A one-dimensional cluster A₂BC with contact forces

The real line holds two bosons A of mass 4, one particle B of mass 4 and one particle C of mass 9. H = Σpᵢ²/2mᵢ + Σgᵢⱼδ(xᵢ − xⱼ) over six pairs (ħ = 1), where g(AA) = −2, g(AB) = −3, g(AC) = −2 and g(BC) = −2. Is A₂BC stable, and where is the bottom E of its spectrum?

Decimal bounds, including those on the margin of stability, are rounded outwards (lower ones down, upper ones up). Percentages come from the printed bounds.

A pair of reduced mass μ has the cusp exp(−κ|x|), with κ = −μg: κ(AA) = 2 × 2 = 4, κ(AB) = 3 × 2 = 6, κ(AC) = 2 × 36/13 = 72/13 and κ(BC) = 2 × 36/13 = 72/13. So A₂ is bound at −½ × 4 × 2 = −4, AB is bound at −½ × 6 × 3 = −9, AC is bound at −½ × 72/13 × 2 = −72/13 and BC is bound at −½ × 72/13 × 2 = −72/13.

Hall–Post: the internal kinetic energy is the sum of the pairs' relative ones with weights (mᵢ + mⱼ)/21, and each weight divides that pair's energy. That gives E ≥ −4/(8/21) − 2 × 9/(8/21) − 2 × (72/13)/(13/21) − (72/13)/(13/21) = −57183/676 ≥ −84.5903.

Barta: E is at least the least Hψ/ψ of any positive ψ. The product ψ of the six cusps cancels every δ, and decays in each gap at the rate a = Σκ of the pairs spanning it. With vᵢ = −∂ᵢ ln ψ/mᵢ, the six orderings up to reflection have
ordering | a | v | Hψ/ψ = −Σ½mv² | probability
AABC | 202/13, 300/13, 216/13 | −101/26, −49/26, 21/13, 24/13 | −10201/338 − 2401/338 − 882/169 − 2592/169 = −9775/169 | 0.1608
AACB | 202/13, 300/13, 228/13 | −101/26, −49/26, 8/13, 57/13 | −10201/338 − 2401/338 − 288/169 − 6498/169 = −13087/169 | 0.1523
ABAC | 202/13, 274/13, 216/13 | −101/26, −18/13, 29/26, 24/13 | −10201/338 − 648/169 − 841/338 − 2592/169 = −8761/169 | 0.1760
ABCA | 202/13, 274/13, 202/13 | −101/26, −18/13, 8/13, 101/26 | −10201/338 − 648/169 − 288/169 − 10201/338 = −11137/169 | 0.1882
ACAB | 202/13, 274/13, 228/13 | −101/26, −8/13, 23/26, 57/13 | −10201/338 − 288/169 − 529/338 − 6498/169 = −12151/169 | 0.1668
BAAC | 228/13, 274/13, 216/13 | −57/13, −23/26, 29/26, 24/13 | −6498/169 − 529/338 − 841/338 − 2592/169 = −9775/169 | 0.1559
The least value, in AACB, proves E ≥ −13087/169 ≥ −77.4379. The probabilities go as 1/Πa, and averaging with their unrounded values gives E ≤ −63.6301.

The v need not be a gradient. Squaring ∂ᵢ + mᵢvᵢ proves E ≥ −max Σ½mv² whenever the separation speeds of two neighbours, before and after their exchange, add up to at least −2g: 4 for AA, 6 for AB, 4 for AC and 4 for BC. The optimum rounds to this, with v reversed and negated in mirror images.
ordering | v | Σ½mv²
AABC | −4.03, −2.03, 1.28, 2.12 | 64.2252
AACB | −3.68, −1.68, 0.67, 3.83 | 64.08745
ABAC | −4.24, −1.63, 1.06, 2.14 | 64.1244
ABCA | −4, −1.27, 0.73, 3.65 | 64.26885
ACAB | −3.53, −0.72, 0.93, 4.2 | 64.2644
BAAC | −4.49, −1.1, 0.9, 2.09 | 64.01665
In ABCA, for instance, AB has 2.73 + 3.27 = 6 with BACA, BC has 2 + 2 = 4 with ACBA and CA has 2.92 + 1.08 = 4 with ABAC. Hence E ≥ −64.26885.

For an upper bound, let the rate in a gap depend freely on the two groups that it separates: a = 15.4 for A–ABC, 17 for B–A₂C, 18.1 for C–A₂B, 23 for A₂–BC and 21.5 for AB–AC.
ordering | probability, rounded to sum to 1 | v | Σ½mv² | contacts Σga
AABC | 0.1539 | −3.85, −1.9, 1.225, 181/90 | 58.07 | −30.8 − 69 − 36.2 = −136
AACB | 0.1638 | −3.85, −1.9, 2/3, 4.25 | 74.99 | −30.8 − 46 − 34 = −110.8
ABAC | 0.1646 | −3.85, −1.525, 0.85, 181/90 | 53.94 | −46.2 − 64.5 − 36.2 = −146.9
ABCA | 0.1934 | −3.85, −1.525, 61/90, 3.85 | 66.01 | −46.2 − 43 − 30.8 = −120
ACAB | 0.1752 | −3.85, −61/90, 1.125, 4.25 | 70.37 | −30.8 − 43 − 51 = −124.8
BAAC | 0.1491 | −4.25, −1.125, 0.85, 181/90 | 58.30 | −51 − 43 − 36.2 = −130.2
The unrounded entries give E ≤ −63.8568, and sums of 3, 8 and 24 such functions, with identical particles told apart and then symmetrized, give −63.9050, −63.9755 and −63.9965 (1.3 s).

Against E ≤ −63.9965, relative gaps are 32% for Hall–Post, 21% for Barta and 0.27% for the unrounded v, whose bound is −64.1719 (50 ms). Uncertified, the optimum's multipliers (and the trial state) give probability 0.197 (0.194) to ABCA, 0.188 (0.181) to ACAB and 0.180 (0.171) to AACB, the trial state's three likeliest orderings, while ⟨δ⟩ is 8.13 (8.13) for AA, 9.20 (9.11) for AB, 9.38 (9.42) for AC and 9.69 (9.69) for BC.

The same bound on the fragments gives thresholds of at least −28.8296 for C + A₂B, at least −26.8952 for A + ABC, at least −20.1074 for B + A₂C, −189/13 for AB + AC and −124/13 for A₂ + BC. So A₂BC is stable, by at least 35.1669, or about 55% of |E|.